Quantum Max Cut on a graph with 13 vertices and 16 edges

On 13 qubits, hᵢⱼ = (1 − SWAPᵢⱼ)/2 projects on a singlet. Bound the top eigenvalue λ of Σ hᵢⱼ over the 16 edges 1–2, 1–9, 2–3, 2–4, 3–4, 3–5, 4–5, 5–6, 6–7, 7–8, 7–13, 8–9, 9–10, 10–11, 11–12, 12–13.

Bounds are rounded outwards (lower ones down, upper ones up). Percentages come from the printed bounds, and the share of λ that the matching achieves is rounded down.

Any state's score bounds λ from below. A maximum cut, {1,3,4,6,8,10,12,13} | {2,5,7,9,11}, misses 3–4, 12–13, and scores 14/2 as a product state. Singlets on the matching 1–9, 2–4, 5–6, 7–8, 10–11, 12–13 leave 1/4 on the other edges, and score 6 + 10/4 = 8.5.

From above, a star of d edges has Σh ≤ (d+1)/2, so the positive parts of 2⟨h⟩ − 1 form a fractional matching. Its dual, yᵢ + yⱼ ≥ 1 with y = 1/2 on every vertex, gives λ ≤ (16 + 6.5)/2 = 11.25.

Squares of Hermitian operators are nonnegative, and expand by h² = h and {hᵢⱼ, hᵢₖ} = (hᵢⱼ + hᵢₖ − hⱼₖ)/2. Images are under the 4 symmetries generated by (3 4) and (1 6)(2 5)(7 9)(10 13)(11 12).
  (3 − 2(h₁,₂ + h₁,₉))² = 9 − 6(h₁,₂ + h₁,₉) − 2h₂,₉, weight 10, 2 images
  (8 − 5h₁,₂ − 4(h₂,₃ + h₂,₄))² = 64 − 35h₁,₂ − 30(h₂,₃ + h₂,₄) − 10(h₁,₃ + h₁,₄) − 8h₃,₄, weight 7, 2 images
  (7 − 3(h₁,₉ + h₉,₁₀) − 4h₈,₉)² = 49 − 22.5(h₁,₉ + h₉,₁₀) − 28h₈,₉ − 6(h₁,₈ + h₈,₁₀) − 4.5h₁,₁₀, weight 11, 2 images
  (4 − 3h₁₀,₁₁ − 2h₁₁,₁₂)² = 16 − 12h₁₀,₁₁ − 9h₁₁,₁₂ − 3h₁₀,₁₂, weight 17, 2 images
  (5 − 2h₇,₁₃ − 4h₁₂,₁₃)² = 25 − 12h₇,₁₃ − 20h₁₂,₁₃ − 4h₇,₁₂, weight 5, 2 images
  (3 − 2(h₂,₃ + h₂,₄ + h₃,₄))² = 9 − 6(h₂,₃ + h₂,₄ + h₃,₄), weight 16, 2 images
The weighted sum is ≥ 0, with constant 2×10×9 + 2×7×64 + 2×11×49 + 2×17×16 + 2×5×25 + 2×16×9 = 3236. Dropping non-edges, each coefficient of −h should reach 307:
  1–2, 5–6: 10×6 + 7×35 = 305, short by 2 each
  1–9, 6–7: 10×6 + 11×22.5 = 307.5
  2–3, 2–4, 3–5, 4–5: 7×30 + 16×6 = 306, short by 1 each
  3–4: 2×7×8 + 2×16×6 = 304, short by 3
  7–8, 8–9: 11×28 = 308
  7–13, 9–10: 11×22.5 + 5×12 = 307.5
  10–11, 12–13: 17×12 + 5×20 = 304, short by 3 each
  11–12: 2×17×9 = 306, short by 1
Since h ≤ 1, λ ≤ (3236 + 18)/307 < 10.5994.

Diagonalization certifies 9.7790 ≤ λ ≤ 9.7791. Measured from the lower end, the stars are 15% off and these squares 8.4%. At level k of a hierarchy, a semidefinite program finds the best sum of squares of degree-k polynomials in Paulis or swaps:
  Pauli level 1 (37 moments): λ ≤ 13.9342, 42% off
  swap level 1 (857 moments, 0.7 s): λ ≤ 10.0466, 2.7% off
  Pauli level 2 (857 moments, 1 s): λ ≤ 9.8562, 0.79% off
  swap level 1 plus products of two edges (2269 moments, 8 s): λ ≤ 9.7884, 0.096% off

Uncertified ⟨h⟩ at swap level 1 (in brackets, the top eigenstate), for one edge of each symmetry class: 0.69 (0.56) on 1–2, 0.69 (0.73) on 1–9, 0.60 (0.69) on 2–3, 0.24 (0.00) on 3–4, 0.67 (0.64) on 7–8, 0.54 (0.45) on 7–13, 0.84 (0.90) on 10–11, 0.57 (0.47) on 11–12. The relaxation puts 7.552 on the 21 pairs within {7…13}, where a total spin ≥ 1/2 allows (7 − 1)(7 + 3)/8 = 7.5. That constraint alone gives 10.0417, closing 2% of the gap.

Total spin 13/2 scores 0. For each lower total spin S, the top eigenvalue, and its bound from swap level 1 with ⟨hS²⟩ = S(S+1)⟨h⟩ imposed:
  S = 11/2, irrep [12,1], dimension 13 − 1 = 12: 2.464; bound 2.549
  S = 9/2, irrep [11,2], dimension 78 − 13 = 65: 4.726; bound 5.014
  S = 7/2, irrep [10,3], dimension 286 − 78 = 208: 6.648; bound 7.130
  S = 5/2, irrep [9,4], dimension 715 − 286 = 429: 8.183; bound 8.712
  S = 3/2, irrep [8,5], dimension 1287 − 715 = 572: 9.475; bound 9.747
  S = 1/2, irrep [7,6], dimension 1716 − 1287 = 429: 9.779; bound 10.042
Only S = 1/2 has a bound reaching λ.

By the printed squares alone, the matching achieves 8.5/10.5994 ≥ 80.1% of λ.